A moment bootstrap for the attractive Hubbard model on the star lattice at n = 1

Spin-½ electrons move on an infinite two-dimensional lattice with sites A, B, C, D, E and F in each cell. Each cell's bonds, with the far end's cell offset in brackets, are of two types:
  α (in triangles): A–B, A–C, B–C, D–E, D–F, E–F
  β (between triangles): A–D, E–B(1,0), F–C(0,1)
Each site has three bonds.

  H = −Σ_bonds t T_ij + Σ_sites U d_i,

with T_ij = Σ_σ (c†_iσ c_jσ + h.c.), n_i = n_i↑ + n_i↓ and d_i = n_i↑ n_i↓. Here t = 1 and U = −3. There is n = 1 electron per site, and e is the ground-state energy per site. Which families of operators raise the lower bound on e most?

Bounds on e are rounded outwards (lower ones down, upper ones up). Gaps and percentages come from the rounded bounds.

For any operators O_a, the matrix ⟨O_a† O_b⟩ is positive semidefinite. The expectation values (moments) of a ground state averaged over the symmetries of H obey this. So the least energy of all symmetric moments that do, and that have the given density, is a lower bound, which a sum of squares certifies. Sites are named by position, so B10 is site B of cell (1,0). The equation of motion
  [c↑(A00), H] = −3 n↓(A00) c↑(A00) − [c↑(B00) + c↑(C00) + c↑(D00)]
suggests which O to try.

Positive density matrices on single bonds, kept throughout, give e ≥ −3.8424. At that optimum the amplitudes g = ⟨c†_i↑ c_j↑⟩ around a site have Σg² = 3 × 0.485² ≈ 0.706, above Pauli's limit ⟨n↑⟩(1 − ⟨n↑⟩) = 0.500 × 0.500 ≈ 0.250. Operators are taken from windows: those of radius 0 to 3, counted in bonds, around the sites A00 B00 hold 2, 5, 10 and 16 sites. Taking as O every c_i and c†_i in the largest window gives −2.8538. That optimum has Σg² = 2 × 0.238² + 0.253² ≈ 0.177. The site is empty, spin up, spin down or doubly occupied with probabilities 0.4656, 0.0344, 0.0344 and 0.4656, for which Cauchy–Schwarz allows 0.0344(√0.4656 + √0.4656)² ≈ 0.064, so no state has these moments. Adding b_iσ = (2n_i,−σ − 1)c_iσ gives −2.4945. With windows of radius 0, 1, 2 and 3 this bound is −3.8424, −2.5764, −2.4998 and −2.4945.

Upper bounds come from trial states. Uncorrelated sites, filled at random so as to minimize just the on-site terms, have energy −1.5. A BCS state (on-site pair amplitudes up to 0.29) gives e ≤ −2.3055. Separate strips holding 17/18 of the bonds, in matrix-product states of bond dimension 120, give e ≤ −2.3269. A gap is the distance from a lower bound to −2.3269, relative to the energy −1.5 + 2.3269 = 0.8269 gained over the uncorrelated sites.

Each round now tries every remaining family and keeps the best. One-site operators fill the window of radius 3, and the others that of radius 2, which has 12 bonds. Here a pair i, j is a bond; a triple i, j, k is any three connected sites; l is two bonds from i; ñ_i = n_i − 1; S is the spin. Adjoints and all spin components are included. The 4-site ρ is the density matrix of the sites A00 B00 C00 D00. A ground state also has ⟨[H, O]⟩ = 0, which is tried for number-conserving O of low degree whose equation needs no new moments. Trials above a size limit were skipped. Each entry is the rise of the rounded lower bound, in percent of the distance 0.1676 from −2.4945 to the upper bound, and 0 stands for anything under 0.05.
family | new moments at first | round 1 | round 2 | round 3 | round 4 | round 5
{n_i, n_i², S_i, c†_i c_j} | 219 | 3.4 | 0 | 0 | 0 | 0
{c_i c_i, c_i c_j} | 77 | 0 | 0 | 0 | 0 | 0
ñ_i c_j | 160 | 19.1 | 10.8 | kept | kept | kept
S_i c_j | 210 | 20.2 | kept | kept | kept | kept
c†_i c_j c_j | 160 | 9.4 | 3.8 | 10.2 | kept | kept
S_i S_j | 47 | 0 | 0 | 0 | 0 | 0
ñ_i ñ_j | 18 | 0 | 0 | 0 | 0 | 0
S_i b_j | 210 | 11.8 | 7.4 | 2.4 | 1.0 | not tried
ñ_i b_j | 160 | 10.2 | 3.3 | 3.4 | 1.4 | not tried
c†_i c_j c_k | 971 | 6.2 | not tried | not tried | not tried | not tried
ñ_i ñ_j c_k | 460 | 0 | 0 | 2.1 | not tried | not tried
S_i c_l | 176 | 3.2 | 5.5 | 3.6 | 3.2 | kept
4-site ρ | 464 | 18.7 | 9.1 | 5.8 | 2.3 | not tried
⟨[H, O]⟩ = 0 | 0 | 0.1 | 0.1 | 0.1 | 2.0 | 1.1
Once ñ_i c_j is in, the gain from c†_i c_j c_j grows from 3.8% to 10.2%.

In the ladder each row adds to those above it. The last columns are some uncertified means at one optimum. Sums and limits use their unrounded values.
added | moments | largest matrix | seconds for this solve alone | lower bound | gap | d_i | T_ij on α | T_ij on β | S_i·S_j on α | S_i·S_j on β | Σg² | its Cauchy–Schwarz limit
bonds only | 18 | 4 | <0.1 | −3.8424 | 183% | 0.311 | 1.940 | 1.940 | −0.284 | −0.284 | 0.706 | 0.235
c_i | 35 | 16 | <0.1 | −2.8538 | 64% | 0.466 | 0.951 | 1.012 | −0.048 | −0.052 | 0.177 | 0.064
b_i | 77 | 32 | <0.1 | −2.4945 | 20% | 0.382 | 0.840 | 1.015 | −0.074 | −0.100 | 0.153 | 0.180
S_i c_j | 287 | 56 | 0.2 | −2.4607 | 16% | 0.370 | 0.808 | 1.084 | −0.047 | −0.073 | 0.155 | 0.192
ñ_i c_j | 533 | 80 | 0.7 | −2.4426 | 14% | 0.365 | 0.798 | 1.099 | −0.048 | −0.077 | 0.155 | 0.197
c†_i c_j c_j | 865 | 104 | 2 | −2.4255 | 12% | 0.358 | 0.794 | 1.116 | −0.049 | −0.080 | 0.157 | 0.204
S_i c_l | 1305 | 124 | 5 | −2.4202 | 11% | 0.357 | 0.795 | 1.108 | −0.049 | −0.082 | 0.156 | 0.204
⟨[H, O]⟩ = 0 | 1305 | 124 | 3 | −2.4183 | 11% | 0.355 | 0.798 | 1.109 | −0.051 | −0.084 | 0.156 | 0.206
A spin with three neighbours has Σ_j S_i·S_j ≥ −1.25. In the row 'c_i', a site holds a spin with probability 0.069, which allows −0.086, yet the sum is −0.148. The later rows respect this to 0.01.

From the bound −2.4183 after round 5, leaving out c_i costs 0.0893; b_i costs 0.0594; ñ_i c_j costs 0.0215; c†_i c_j c_j costs 0.0182; S_i c_j costs 0.0126; S_i c_l costs 0.0038; ⟨[H, O]⟩ = 0 costs 0.0019.

The gap 0.0914 of the best bound splits among the terms of H by the difference of their uncertified means:
term | coefficient per site | mean in the bound | in the best trial state | part of the gap
d_i | −3 | 0.3552 | 0.3598 | −0.014
T_ij on α bonds | −1 | 0.7981 | 0.8218 | −0.024
T_ij on β bonds | −0.5 | 1.1089 | 0.8517 | 0.129

Result: −2.4183 ≤ e ≤ −2.3269, a gap of 11%. The best mean-field energy found, −2.3055, is too high by 0.0214 to 0.1128.